Size consistency of a 2-RDM bound: 4 electrons in 4 orbitals of triplet dinitrogen trioxide, far from a copy

A. Triplet dinitrogen trioxide (N₂O₃, SMILES O=N[N+](=O)[O-], with its heavy atoms numbered from the left). It lies in the xy plane. Bond lengths in Å: O1–N2 1.19; N2–N3 1.46. We keep 4 electrons in 4 localized ROHF/6-31G* orbitals of the triplet, and freeze the other 34. Filled in the mean field: 1 = σ(N2–N3). Half filled: 2 = π*(O1–N2), 3 = πz*(O1–N2). Empty: 4 = σ*(N2–N3).

B is a copy of A, with orbitals 5, 6, 7 and 8.

H = Σ h_pq E_pq + ½ Σ (pq|rs)(E_pq E_rs − δ_qr E_ps), where E_pq = a_p†a_q + b_p†b_q, and a and b annihilate up and down electrons. Our bounds are for this finite model, defined by these rounded integrals, with h_pq = h_qp, (pq|rs) = (qp|rs) = (rs|pq) and all others zero. All energies are in millihartree.
h11 = −2583, h22 = −1799, h33 = −1850, h44 = −1595, h55 = −2583, h66 = −1799, h77 = −1850, h88 = −1595, h12 = −5, h14 = −168, h24 = 22, h56 = −5, h58 = −168, h68 = 22
(11|11) = 693, (11|22) = 426, (11|33) = 477, (11|44) = 647, (22|22) = 552, (22|33) = 474, (22|44) = 415, (33|33) = 541, (33|44) = 471, (44|44) = 653, (55|55) = 693, (55|66) = 426, (55|77) = 477, (55|88) = 647, (66|66) = 552, (66|77) = 474, (66|88) = 415, (77|77) = 541, (77|88) = 471, (88|88) = 653
(12|12) = 62, (13|13) = 28, (14|14) = 163, (23|23) = 22, (24|24) = 57, (34|34) = 21, (56|56) = 62, (57|57) = 28, (58|58) = 163, (67|67) = 22, (68|68) = 57, (78|78) = 21
(11|12) = 81, (11|14) = 18, (11|24) = −47, (22|12) = −57, (22|14) = 39, (22|24) = 64, (33|12) = −18, (33|14) = 97, (33|24) = 37, (44|12) = 78, (44|14) = 16, (44|24) = −47, (55|56) = 81, (55|58) = 18, (55|68) = −47, (66|56) = −57, (66|58) = 39, (66|68) = 64, (77|56) = −18, (77|58) = 97, (77|68) = 37, (88|56) = 78, (88|58) = 16, (88|68) = −47
(12|14) = −32, (12|24) = −45, (13|23) = −8, (13|34) = 19, (14|24) = 54, (23|34) = −2, (56|58) = −32, (56|68) = −45, (57|67) = −8, (57|78) = 19, (58|68) = 54, (67|78) = −2

A and B are so far apart that they don't interact, but we treat them as one system, with one electron removed, so N = 7. Does the error of a lower bound add over the two, and how cheaply can we bound the energy E of the lowest doublet to within 3, using no density matrix that covers a whole molecule? The variational 2-RDM (two-electron reduced density matrix) lower bound, or bootstrap, is a semidefinite program. Its unknowns are the one- and two-body moments (expectation values), and it minimizes ⟨H⟩ under conditions that the true state meets. The moments that it finds, the minimizer, need not be those of any state. They can be taken real, and averaged over spin rotations, the changes of orbitals' signs that leave H unchanged and a common phase of A's orbitals. For an open shell, averaging over rotations makes the program smaller but the bound weaker. We start with the sum rules ⟨N⟩ = 7, ⟨E_pq N⟩ = 7⟨E_pq⟩ and ⟨S²⟩ = ¾, and with ⟨O†O⟩ ≥ 0 for every O that removes two electrons (the P condition), adds two (Q) or moves one (G). At each step we try further conditions, going on to larger ones, up to a limit, if none gains much. We shortlist them by their results, and from that list keep the cheapest that meets the target, or else the cheapest that gains at least half as much as the best.

For orbital 1, say, α1 = a1†a1, β1 = b1†b1, α1′ = 1 − α1, n1 = E11, m1 = 2 − n1, q1 = n1 − 1, S1 is its spin, and z1, s1 and d1 project on zero, single and double occupation. A configuration lists the number of electrons in each orbital. The upper bound comes from a trial state, here an equal mixture of the two degenerate lowest doublet eigenvectors, at −11491.05. Its main configurations, with their weights rounded down, are 21102100 48.0%, 21002110 48.0%, 11012110 0.63%, 21101101 0.63%, 01122100 0.37%, 21000112 0.37%. Numbers are computed in floating point unless they are called proved. Proved bounds are rounded outwards. Unproved energies and gains can be off by 1 in their last digit, as we round them so that they add up. Working uses the printed numbers, an expectation value given without working uses the unrounded moments, and a 0 may be a small number rounded.

The best way to share the electrons is A with 3 electrons and spin ½, at −5516.4407, and B with 4 electrons and spin 1, at −5974.6045, or the reverse. On each alone, P, Q and G leave gaps of 1.60 and 2.26, which add up to 3.86. H has no terms that link A and B, so equally good minimizers can differ in the moments that do, and a difference or violation there may cost no energy.

Step 1. P, Q and G give −11609.44, which leaves a gap of 118.39. We show a few of the moments, rounded, in units of 10⁻³. We mostly pick ones that differ a lot from the trial state's, or that a test below depends on.
moment | meaning | trial state | minimizer
q3 | excess electrons in πz*(O1–N2) of A | −499 | −734
q7 | excess electrons in πz*(O1–N2) of B | −499 | −734
s2 | π*(O1–N2) of A singly occupied | 996 | 754
q2q3 | excess electrons in π*(O1–N2) of A times excess electrons in πz*(O1–N2) of A | 1 | −368
q6q7 | excess electrons in π*(O1–N2) of B times excess electrons in πz*(O1–N2) of B | 1 | −368
S2·S6 | spin correlation of π*(O1–N2) of A and π*(O1–N2) of B | −492 | −251
E42² | a pair from π*(O1–N2) of A to σ*(N2–N3) of A | 1 | −53
Against the trial state, the minimizer changes the terms of H that move no electrons by −89.0. Among the others, it saves most on moving a pair from π*(O1–N2) of A to σ*(N2–N3) of A (−3.1), then a pair from π*(O1–N2) of B to σ*(N2–N3) of B (−3.1), then a pair from σ(N2–N3) of A to σ*(N2–N3) of A (−2.6).

From the trial state to the minimizer, A's mean number of electrons goes 3.5000 → 3.5000, its variance 0.2500 → 0.0007 and its squared spin 1.3750 → 0.8001. A's energy changes by −59.197, and B's by −59.197.

At each step we separately build a bound on each molecule's own energy, and may reserve a numbered test for one of them, even if other kinds of test promise more. To find the other numbered tests, we scan thousands of simple inequalities at the minimizer, and pick a few that it breaks, favouring short ones with a large estimated gain.

(1) X = α6 + β6 + α7 + β7 − β5′ − 1 takes integer values, so X(X − 1) ≥ 0.
⟨½X(X − 1)⟩ = ⟨1 + 2 β5′ − α6 − β6 − α7 − β7 − β5′α6 − β5′β6 − β5′α7 − β5′β7 + α6β6 + α6α7 + β6α7 + α6β7 + β6β7 + α7β7⟩ = 1000 + 2(16) − 616 − 616 − 133 − 133 − 5 − 7 − 8 − 7 + 240 + 43 + 22 + 22 + 43 + 9 = −114, which is impossible. The trial state gives 9.3.

(2) X = m1 − q2 − q3 − n4, or 4 less the electrons in molecule A, takes integer values, so X² ≥ X.
⟨X⟩ = ⟨m1 − q2 − q3 − n4⟩ = 31 − 233 − (−734) − 33 = 499
⟨X²⟩ = ⟨2 + m1 + n4 + 2 z1 − s2 − s3 + 2 d4 − 2 m1q2 − 2 m1q3 − 2 m1n4 + 2 q2q3 + 2 q2n4 + 2 q3n4⟩ = 2000 + 31 + 33 + 2(13) − 754 − 247 + 2(14) − 2(−7) − 2(−3) − 2(55) + 2(−368) + 2(−7) + 2(−13) = 251
⟨½X(X − 1)⟩ = ½(251) − ½(499) = −124, which is impossible. The trial state gives 0.

(3) Let F be the part of H on molecule B.
Diagonalizing it for each number of electrons and spin that can occur there, and rounding down to eighths, shows that F is at least: (0, 0) 0, (1, ½) −2610.875, (2, 0) −4536.25, (2, 1) −4025.25, (3, ½) −5516.5, (3, 3/2) −4973.5, (4, 0) −5968.625, (4, 1) −5974.625, (4, 2) −5270, (5, ½) −5977, (5, 3/2) −5624.875, (6, 0) −5474.875, (6, 1) −5186.875, (7, ½) −4199.125, (8, 0) −2281.
With X = n5 + n6 + n7 + n8 − 3, it follows that F ≥ L = −5516.625 − 458 X. This is a subsystem constraint.
As plain numbers, the minimizer has ⟨F⟩ = −5804.72 and ⟨X⟩ = 0.5, so ⟨F − L⟩ = −5804.72 + 5516.625 + 458(0.5) = −59.095, which is impossible. The trial state gives 0.1.

Erdahl's T1 condition is ⟨O†O + OO†⟩ ≥ 0 for any sum O of products of three annihilators. The three-body terms cancel. T2 is like T1, but for products of a creator followed by two annihilators. T2′ extends T2 by letting each of its two squares add its own single annihilators, on any of the same orbitals, to O. Braces limit O to some orbitals. Three sets in braces give the orbitals for each of O's three factors. Doublet or quartet limits O to that spin.
A condition's cost is its number of Lagrange multipliers: one for an equation or inequality, and r(r + 1)/2 for each spin block with r rows, which makes 6304 for P, Q and G. Its least eigenvalue is that of its matrix at the current minimizer, in the moments' units, with a row for each distinct product of operators. Its gain is the rise in the bound when we add it and solve again.
We usually include T1 or T2 on one whole molecule, drawn at random. To search for good orbitals for another condition, we estimate the gains of many choices, solve with up to three of the most promising, and list the best. Other candidates may just take the orbitals of a numbered test. In all we solve with 14 conditions, and list 10.
condition | cost | least eigenvalue | gain
(1) alone | 1 | – | 32.36
(2) alone | 1 | – | 100.99
(3) alone | 1 | – | 59.09
T1 on {2,6}{2,7}{3,6} | 88 | −61 | 12.70
(1) for every choice of orbitals | 168 | – | 58.48
T2′ on {5,8}†{6,8}{5,6,8} | 274 | −6.0 | 3.33
T2 on {5,6,8}†{5,8}{5,6,8} | 345 | −7.4 | 4.23
T2′ on {1,2,4} | 606 | −11 | 5.52
quartet T2 on {4,5,6,8}†{2,5,6,8}{4,5,6,8} | 820 | −7.4 | 3.62
T2 on {5,6,7,8} | 2380 | −8.9 | 5.68
We keep (2) alone, and the gap falls to 17.40.

Step 2.
moment | meaning | trial state | minimizer
q2 | excess electrons in π*(O1–N2) of A | −2 | 132
S2·S4 | spin correlation of π*(O1–N2) of A and σ*(N2–N3) of A | −4 | −18
S6·S8 | spin correlation of π*(O1–N2) of B and σ*(N2–N3) of B | −4 | −18
E41 | an electron from σ(N2–N3) of A to σ*(N2–N3) of A | 65 | 78
E85q7 | an electron from σ(N2–N3) of B to σ*(N2–N3) of B, times excess electrons in πz*(O1–N2) of B | −64 | −93

A's mean number of electrons goes 3.5000 → 3.5000, its variance 0.2500 → 0.2500 and its squared spin 1.3750 → 1.0612. A's energy changes by −8.70, and B's by −8.70.

(4) The spin of π*(O1–N2) of B can couple to σ*(N2–N3) of B only while that holds one electron, and S6·S8 is −¾ in a singlet and ¼ in a triplet. So S6·S8 ≥ −¾ s8.
⟨¾ s8 + S6·S8⟩ = ¾(7) + (−18) = −12.75, which is impossible. The trial state gives 4.2.

(5) The spin of σ*(N2–N3) of A can't pair fully with σ(N2–N3) of A and π*(O1–N2) of A at once. They have spin j ≤ 1, and its product with a spin ½ is at least −(j + 1)/2. So S4·(S1 + S2) ≥ −s4.
⟨s4 + S1·S4 + S2·S4⟩ = 7 + (−3) + (−18) = −14, which is impossible. The trial state gives 3.8. Mixing in 14/17.8 ≈ 79% of the trial state would repair it, so alone it can close at most that much of the gap.

(6) Let F be the part of H on molecule B.
Diagonalizing it for each number of electrons and spin that can occur there shows that F is at least: (0, 0) 0, (1, ½) −2610.875, (2, 0) −4536.25, (2, 1) −4025.25, (3, ½) −5516.5, (3, 3/2) −4973.5, (4, 0) −5968.625, (4, 1) −5974.625, (4, 2) −5270, (5, ½) −5977, (5, 3/2) −5624.875, (6, 0) −5474.875, (6, 1) −5186.875, (7, ½) −4199.125, (8, 0) −2281.
With X = n5 + n6 + n7 + n8 − 4 and T = S5 + S6 + S7 + S8, it follows that F ≥ L = −5968.75 − 230 X + 224 X² − 3 T².
As plain numbers, the minimizer has ⟨F⟩ = −5754.22, ⟨X⟩ = −0.5, ⟨X²⟩ = 0.5 and ⟨T²⟩ = 1.0612, so ⟨F − L⟩ = −5754.22 + 5968.75 + 230(−0.5) − 224(0.5) + 3(1.0612) ≈ −9.29, which is impossible. The trial state gives 0.35.

We can ask that a few orbitals have a positive reduced density matrix, with only the electron numbers and spins that the other orbitals can complete. Its higher moments are new unknowns, shared with any other condition on those orbitals. A density matrix has a row for each allowed state. Higher moments are chosen to make the least eigenvalue as large as possible, even where kept conditions share them.
We solve with 11 conditions, and list 10.
condition | cost | least eigenvalue | gain
(5) alone | 1 | – | 0.96
(6) alone | 1 | – | 8.13
(3) alone | 1 | – | 8.60
density matrix of {6,8} | 15 | −2.3 | 1.09
T1 on {5,6,8} | 37 | −8.3 | 2.04
density matrix of {1,2,4} | 105 | −1.0 | 5.37
T2 on {5,8}†{5,6}{5,6,8} | 157 | −9.3 | 2.76
doublet T1 on {5,8}{5,6,7}{6,7,8} | 171 | −9.3 | 3.08
T2′ on {1,5,8}†{5,6,8}{5,6,8} | 675 | −9.3 | 4.21
T2 on {5,6,7,8} | 2380 | −14 | 5.95
We keep (3) alone, and the gap falls to 8.80.

Step 3. The unit is now 10⁻⁴.
moment | meaning | trial state | minimizer
d4 | σ*(N2–N3) of A doubly occupied | 83 | 152
q2 | excess electrons in π*(O1–N2) of A | −22 | 1343
S2·S4 | spin correlation of π*(O1–N2) of A and σ*(N2–N3) of A | −36 | −178
S2·S6 | spin correlation of π*(O1–N2) of A and π*(O1–N2) of B | −4918 | −3122
E85² | a pair from σ(N2–N3) of B to σ*(N2–N3) of B | −1654 | −2326

A's mean number of electrons goes 3.5000 → 3.5156, its variance 0.2500 → 0.2498 and its squared spin 1.3750 → 1.0756. A's energy changes by −15.83, and B's by +7.03.

(7) W = 3 S2·S4 − S4·S8 vanishes unless σ*(N2–N3) of A has an unpaired electron. If only orbital 2 has one too, W ≥ −9/4, and if only 8 has, W ≥ −¼. If both have, W is ½ in the quartet and −½ ± ½√13 in the doublets. So, rounding down, W ≥ −(19/8) s4.
⟨(19/8) s4 + 3 S2·S4 − S4·S8⟩ = (19/8)(66) + 3(−178) − 0 ≈ −377, which is impossible. The trial state gives 139.

(8) Let F be the part of H on molecule A.
Diagonalizing it for each number of electrons and spin that can occur there shows that F is at least: (0, 0) 0, (1, ½) −2610.875, (2, 0) −4536.25, (2, 1) −4025.25, (3, ½) −5516.5, (3, 3/2) −4973.5, (4, 0) −5968.625, (4, 1) −5974.625, (4, 2) −5270, (5, ½) −5977, (5, 3/2) −5624.875, (6, 0) −5474.875, (6, 1) −5186.875, (7, ½) −4199.125, (8, 0) −2281.
With X = n1 + n2 + n3 + n4 − 4 and T = S1 + S2 + S3 + S4, it follows that F ≥ L = −5968.75 − 230 X + 224 X² − 3 T².
As plain numbers, the minimizer has ⟨F⟩ = −5761.35, ⟨X⟩ = −0.4844, ⟨X²⟩ = 0.4844 and ⟨T²⟩ = 1.0756, so ⟨F − L⟩ = −5761.35 + 5968.75 + 230(−0.4844) − 224(0.4844) + 3(1.0756) ≈ −9.29, which is impossible. The trial state gives 0.35.

We solve with 11 conditions, and list 10.
condition | cost | least eigenvalue | gain
(6) alone | 1 | – | 0.00
(8) alone | 1 | – | 8.06
density matrix of {2,4,8} | 105 | −5.9 | 1.09
doublet T1 on {1,2,3}{1,2,3}{2,3,4} | 153 | −87 | 1.94
quartet T2 on {1,2,4}†{1,4,8}{2,4,8} | 171 | −100 | 3.12
T1 on {1,2,3,4} | 220 | −95 | 4.52
T1 on {5,6,7,8} | 220 | −56 | 0.00
(7) for every choice of orbitals | 336 | – | 0.81
T2 on {1,2,4}†{1,4}{1,2,4} | 345 | −100 | 4.32
T2′ on {1,2,4} | 606 | −144 | 5.21
The last addition has cut the gain of (6) from 8.13 to 0.00. We keep (8) alone, and the gap falls to 0.74.

In place of our additions, the density matrices of {1,2,3,4} and {5,6,7,8} would treat each molecule exactly, cost 1888 and leave 0.00. Since H conserves A's number of electrons, we could also fix it with further sum rules, and take the least of the bounds for all possible numbers. For those nearest the trial state's, P, Q and G alone then give −10514.28 for 2, −11497.35 for 3, −11497.35 for 4 and −10514.28 for 5.

Our three additions cost 3, and meet the target. Leaving out each addition in turn would lose 54.52, 8.53 and 8.06. For comparison, P, Q and G would leave 93.27 with all of T1 at a cost of 15792, or 105.44 with all of T2′ at a cost of 164856.

For the member of the multiplet with Sz = S, which S₊ annihilates, instead of the average over rotations, P, Q and G alone would cost 18200 and leave an energy gap of 117.41.

For the conditions that we kept, the Lagrange multipliers write H as a constant plus terms with nonnegative expectation values (a sum-of-squares certificate, too long to print). Rounding them and the trial state, checking in exact arithmetic and rounding the result outwards proves −11491.79 ≤ E ≤ −11491.04.
Evaluating the certificate in the trial state shows where the remaining gap is, rounded so as to add up: 0.09 in P, 0.05 in Q, 0.16 in G, 0.10 in (3) and 0.34 in (8). The other condition has under 0.01.